Weighted clusters for the spin-1/2 XXZ model on the kisrhombille lattice, J = (1, 1, 1), Δ = −0.25

Spins 1/2 sit on the infinite kisrhombille lattice (the dual of the tiling 4.6.12). Its 2D cell has six sites (A, B1, B2, C1 to C3), and B1(−1,0) is B1 shifted by (−1,0) cells. Each cell's 18 bonds form three symmetry classes:
class 1, J₁ = 1: A–B1, A–B1(−1,0), A–B1(−1,1), A–B2, A–B2(0,1), A–B2(−1,1) (making a connected net)
class 2, J₂ = 1: B1–C1, B1–C2, B1–C3(1,0), B2–C1, B2–C2(0,−1), B2–C3 (making a connected net)
class 3, J₃ = 1: A–C1, A–C1(−1,1), A–C2, A–C2(−1,0), A–C3, A–C3(0,1) (making a connected net)
H = Σ J (SˣᵢSˣⱼ + SʸᵢSʸⱼ + Δ SᶻᵢSᶻⱼ) counts each bond once, with Δ = −0.25 and ħ = 1. Bound the ground-state energy per site, e.

Bounds are rounded outwards (lower ones down, upper ones up), and a tiny safety margin can shift even round values. Gaps and percentages come from the printed numbers.

Let t₁, t₂, t₃ be the means of ⟨SˣSˣ + SʸSʸ⟩ over each class and z₁, z₂, z₃ those of ⟨SᶻSᶻ⟩ over each class. Then e = t₁ + t₂ + t₃ − 0.25 z₁ − 0.25 z₂ − 0.25 z₃. One bond splits by its total Sᶻ, with levels −0.4375, 0.5625, −0.0625. Term by term, e ≥ −3 × 0.4375 = −1.3125.

Any state bounds e from above. These repeat a unit along the given cell vectors, perhaps with commuting or disjoint gates on top, so that interval arithmetic can evaluate them on the infinite lattice.
optimized unit | repeated by | e ≤
six unentangled spins | (1,0) (0,1) | −0.375 + 10⁻⁶
six spins with 18 commuting gates exp(−iθSᶻSᶻ), one a bond, in local axes | (1,0) (0,1) | −0.3805
one 16-site and one 2-site cluster | (1,1) (1,−2) | −0.3794
one 12-site cluster joined by three 4-site gates | (1,0) (1,−2) | −0.3819

For Anderson's cluster bound, spread one cell's total couplings, 6 for t₁, 6 for t₂, 6 for t₃, −1.5 for z₁, −1.5 for z₂ and −1.5 for z₃, over the matching terms in a cluster, to make an operator W. Averaged over its symmetry copies, ⟨W⟩ = 6e in the ground state, so e ≥ λ/6 for its lowest eigenvalue λ. The weights can be tuned, and other terms added with weights that cancel over equivalent places, since neither changes that average. These are six of 50 clusters tried with tuned weights, each the best trade-off of bound and simplicity in its size range, except V, picked as a weaker contrast:
I, A with three of its twelve neighbours: A, B1, C1, C2
II, B1 with its six neighbours: B1, C1, C2, C3(1,0), A, A(1,0), A(1,−1)
III, B1 with its six neighbours and two further sites: B1, C3(1,0), A, C1, C2, A(1,0), A(1,−1), B2, B2(0,1)
IV, B1 with its six neighbours and five further sites: B1, C3(1,0), A, C1, C2, A(1,0), A(1,−1), B2(1,0), B2, B2(0,1), C3, C3(0,1)
V, a class-1 hexagon with six of its 28 neighbours: A, B1, A(1,0), B1(0,1), A(0,1), B1(−1,1), C2, C1(0,1), C3(0,1), B1(1,0), B1(−1,0), B1(−1,2)
VI, a class-1 bond with eleven of its 14 neighbours and one further site: A, B1, C3(1,0), C1, C2, A(1,0), A(1,−1), B2(1,0), B2, B2(0,1), C3, C3(0,1), B1(−1,0), B1(−1,1)

The table has certified lower bounds on e, with the number of free weights in brackets. The gap is from a row's best bound to the best trial state's energy, relative to that energy's magnitude, 0.3819.
cluster | sites | bonds by class | equal weights | tuned weights | added pair terms | added four-site terms | gap | seconds
I | 4 | 1+2+2 | −0.4376 | none free | none free | none free | 15% | <0.1
II | 7 | 3+3+6 | −0.4171 | none free | none free | none free | 9.2% | 0.1
III | 9 | 7+5+6 | −0.4483 | −0.4078 (14) | −0.4071 (22) | not run | 6.6% | 0.6
IV | 12 | 9+8+8 | −0.4373 | −0.3998 (22) | −0.3982 (44) | not run | 4.3% | 4
V | 12 | 9+3+6 | −0.5969 | −0.4376 (2) | −0.4376 (4) | not run | 15% | 0.8
VI | 14 | 11+10+8 | −0.4412 | −0.3965 (26) | −0.3946 (64) | not run | 3.3% | 43
On VI, tuned weights close 75% of the gap from −0.4412 and added pair terms 3.2%. The 9 sites of III beat the 12 of V by 0.0305.

Number the sites of II from 1 to 7. Equal weights put 2 for t₁ on 1–5, 1–6, 1–7; 2 for t₂ on 1–2, 1–3, 1–4; 1 for t₃ on 2–5, 2–7, 3–5, 3–6, 4–6, 4–7; −0.5 for z₁ on 1–5, 1–6, 1–7; −0.5 for z₂ on 1–2, 1–3, 1–4; −0.25 for z₃ on 2–5, 2–7, 3–5, 3–6, 4–6, 4–7. For total Sᶻ = 1/2, 3/2, 5/2, 7/2, W's lowest levels are −2.5021, −2.3906, −2.0745, −1.1250. Interval Cholesky factorization proves W ≥ −2.5021, so e ≥ −0.4171.

The best lower bound is the table's entry for VI with added pair terms, whose certificate isn't printed. So −0.3946 ≤ e ≤ −0.3819, which is 0.0069 to 0.0196 below the unentangled state's −0.375.
uncertified mean | optimum of cluster VI | best trial state | difference × coefficient in e
t₁ | −0.1101 | −0.1118 | −0.0017
t₂ | −0.1653 | −0.1588 | 0.0065
t₃ | −0.1439 | −0.1237 | 0.0202
z₁ | −0.0192 | −0.0075 | −0.0029
z₂ | −0.0457 | −0.0302 | −0.0039
z₃ | −0.0341 | −0.0116 | −0.0056
The last column adds up to 0.0126, which differs from cluster VI's gap of 0.0127 owing to rounding.

Retuning cluster IV, without added terms, at other values of Δ gives these bounds, beside some of its uncertified means:
Δ | e ≥ | z₁ | z₂ | z₃
−0.85 | −0.6376 | 0.25 | 0.25 | 0.25
−0.65 | −0.4876 | 0.25 | 0.25 | 0.25
−0.45 | −0.3789 | −0.03 | −0.03 | −0.03
−0.05 | −0.4269 | −0.03 | −0.07 | −0.05
0.15 | −0.4580 | −0.03 | −0.08 | −0.06
0.55 | −0.5282 | −0.03 | −0.09 | −0.07
Used as a trial state at another Δ, the original ground state has energy e + (z₁ + z₂ + z₃)(Δ + 0.25), which can't be below that row's bound. Since e ≤ −0.3819, Δ = 0.55 gives z₁ + z₂ + z₃ ≥ (−0.5282 + 0.3819)/0.8 ≥ −0.183 and Δ = −0.45 gives z₁ + z₂ + z₃ ≤ (−0.3789 + 0.3819)/(−0.2) ≤ −0.015.